Lower bounds from spin-reflection positivity for a C₁₂H₁₂ hydrocarbon with one square in the Pariser–Parr–Pople model

The molecule is C₁₂H₁₂, with the SMILES C=CC(=C)C(=C)C=CC1=CC=C1. Its 12 carbons, numbered in that order, have one π orbital each, and the 12 bonds are 1–2–3–4, 5–6, 7–8–9–10–11–12, 3–5, 5–7 and 9–12. The Hamiltonian is H = −t Σ hᵢⱼ + U Σ nᵢ↑nᵢ↓ + Σ Vᵢⱼ(nᵢ − 1)(nⱼ − 1), where hᵢⱼ = Σσ (c†ᵢσ cⱼσ + h.c.) hops along a bond. Here t = 2.4 eV and U = 8 eV. The geometry is idealized as flat, with bonds of 1.4 Å, regular rings, radial bonds from the rings and 120° angles in the chains; 1–2–3–5, 2–3–5–7, 3–5–7–8, 5–7–8–9 and 7–8–9–12 are trans. The last sum has each pair of atoms once. At r Å apart, Vᵢⱼ is the screened form U/(2√(1 + 0.6117r²)) rounded to 0.01 eV, which at the shortest distances gives 2.70 eV at 1.40 Å, 2.17 eV at 1.98 Å and 1.87 eV at 2.42 Å.

E(M) is the lowest energy of this finite lattice model with 12 π electrons and Sᶻ = M, that is, with total spin at least M. We certify these energies and the spin gap.

Bounds are rounded outwards (lower ones down, upper ones up), unless marked ≈. Differences and percentages come from the printed numbers, and errors marked < are rounded up.

Atoms 1, 3, 6, 7, 9 and 11 form one sublattice, against six in the other, and we start from half the difference, M = 0. Exchange particles and holes for the down spins, with a sign on one sublattice. A state becomes a 924×924 matrix W, indexed by the occupations a of six up electrons and b of six down holes. H acts as L(W) = TW + WT + D∘W, where T is the spinless hopping, ∘ multiplies entries, and D(a, b) = ½Σᵢⱼ Vᵢⱼ(aᵢ − bᵢ)(aⱼ − bⱼ) with Vᵢᵢ = 8 eV. Moving one electron from atom 1 to 2 costs D = 8 − 2.7 = 5.3 eV. The matrix V has no eigenvalue below 4.62 eV, so the cross term −a·Vb is minus a Gram matrix.

Replacing a Hermitian W by |W| can't raise that term and changes no other, so some lowest state has W₀ ⪰ 0 (Lieb). If W ≻ 0 and L(W) ⪰ eW, then E(0) tr(W₀W) = tr(W₀L(W)) ≥ e tr(W₀W). This matrix form of Barta's bound needs only 924×924 factorizations for 853,776 amplitudes. The Hückel levels are ±5.3463, ±4.8950, ±3.2693, ±2.0644, ±1.2751 and 0 (twice) eV. W = 1 has L(W) = 2T, so the lowest six give e ≈ 2×(−16.8501) = −33.7002 eV. The best determinant found gives −19.50186 eV and a converged Lanczos vector −21.55006 eV. Errors below are measured from the latter, as shares of the correlation energy between the two, 2.04820 eV.

The matrix exp(−βT) is a projected spin-density-wave state, and multiplying its entries by exp(−gD), a Jastrow factor, keeps it positive (β and g are in 1/eV). With tr W² = 1 and δ = 10⁻⁷ added to the diagonal, the largest e and the Rayleigh quotient bracket E(0) (a dash is below −100):

β | g = 0 | g = 0.02 | g = 0.05 | g = 0.07 | g = 0.1
0.2 | [−24.2, −17.8] | [−24.5, −17.2] | [−25.3, −16.0] | [−25.8, −15.1] | [−26.6, −13.6]
0.4 | [–, −19.9] | [−59, −20.2] | [−23.0, −20.2] | [−23.0, −19.9] | [−23.9, −19.0]
0.5 | [–, −19.7] | [−88, −20.3] | [−26.9, −20.75] | [−22.45, −20.65] | [−23.3, −20.0]
1 | [–, −18.7] | [–, −19.8] | [−55, −20.85] | [−38, −21.17] | [−29.5, −21.10]
2 | [–, −18.2] | [–, −19.4] | [−77, −20.60] | [−58, −21.01] | [−46, −21.09]
5 | [–, −18.1] | [–, −19.3] | [–, −20.5] | [–, −20.96] | [–, −21.05]

The best lower bound here, at β = 0.5 and g = 0.07, errs by 44%, and the best upper bound, at β = 1 and g = 0.07, by 19%. The latter state's own lower bound is worse than that of W = 1. Lanczos vectors grown from W = 1 needn't be positive, so δ is tuned for their lower bounds.

steps | least eigenvalue of W | δ | E(0) ≥ | error | E(0) ≤ | error
4 | −0.03 | 0.1 | −27.22 | 277% | −17.721 | 187%
8 | −0.009 | 0.1 | −24.10 | 124% | −20.934 | 30%
12 | −0.01 | 0.1 | −27.67 | 299% | −21.455 | 4.6%
16 | −0.001 | 0.01 | −27.16 | 274% | −21.5425 | 0.37%
24 | −7×10⁻⁵ | 3×10⁻⁴ | −23.29 | 85% | −21.54998 | 0.0039%
32 | −6×10⁻⁶ | 10⁻⁴ | −22.10 | 27% | −21.55006 | <0.0005%

After 99 Lanczos steps, W's eigenvalues begin 0.605, 0.604, 0.193, 0.193 and 0.159, and 14 of the 924 are below 10⁻⁷. With δ = 10⁻⁹ it proves −21.55008 ≤ E(0) ≤ −21.55006 eV, in 14 s. Other sectors go the same way.

M | size of W | free electrons | E(M) ≥ | E(M) ≤ | E(M) − E(M − 1)
0 | 924 | −33.7002 | −21.5501 | −21.5500 | –
1 | 792 | −33.7002 | −21.2443 | −21.2442 | [0.3057, 0.3059]
2 | 495 | −31.1500 | −19.6472 | −19.6471 | [1.5970, 1.5972]
3 | 220 | −27.0212 | −17.0666 | −17.0665 | [2.5805, 2.5807]
4 | 66 | −20.4826 | −13.0515 | −13.0514 | [4.0150, 4.0152]
5 | 12 | −10.6926 | −6.7206 | −6.7205 | [6.3308, 6.3310]
6 | 1 | 0.0000 | 0.0000 | 0.0000 | [6.7205, 6.7206]

So the ground state is a singlet, and the lowest state of higher spin is 0.3057 to 0.3059 eV above it, against 0.0000 eV for free electrons.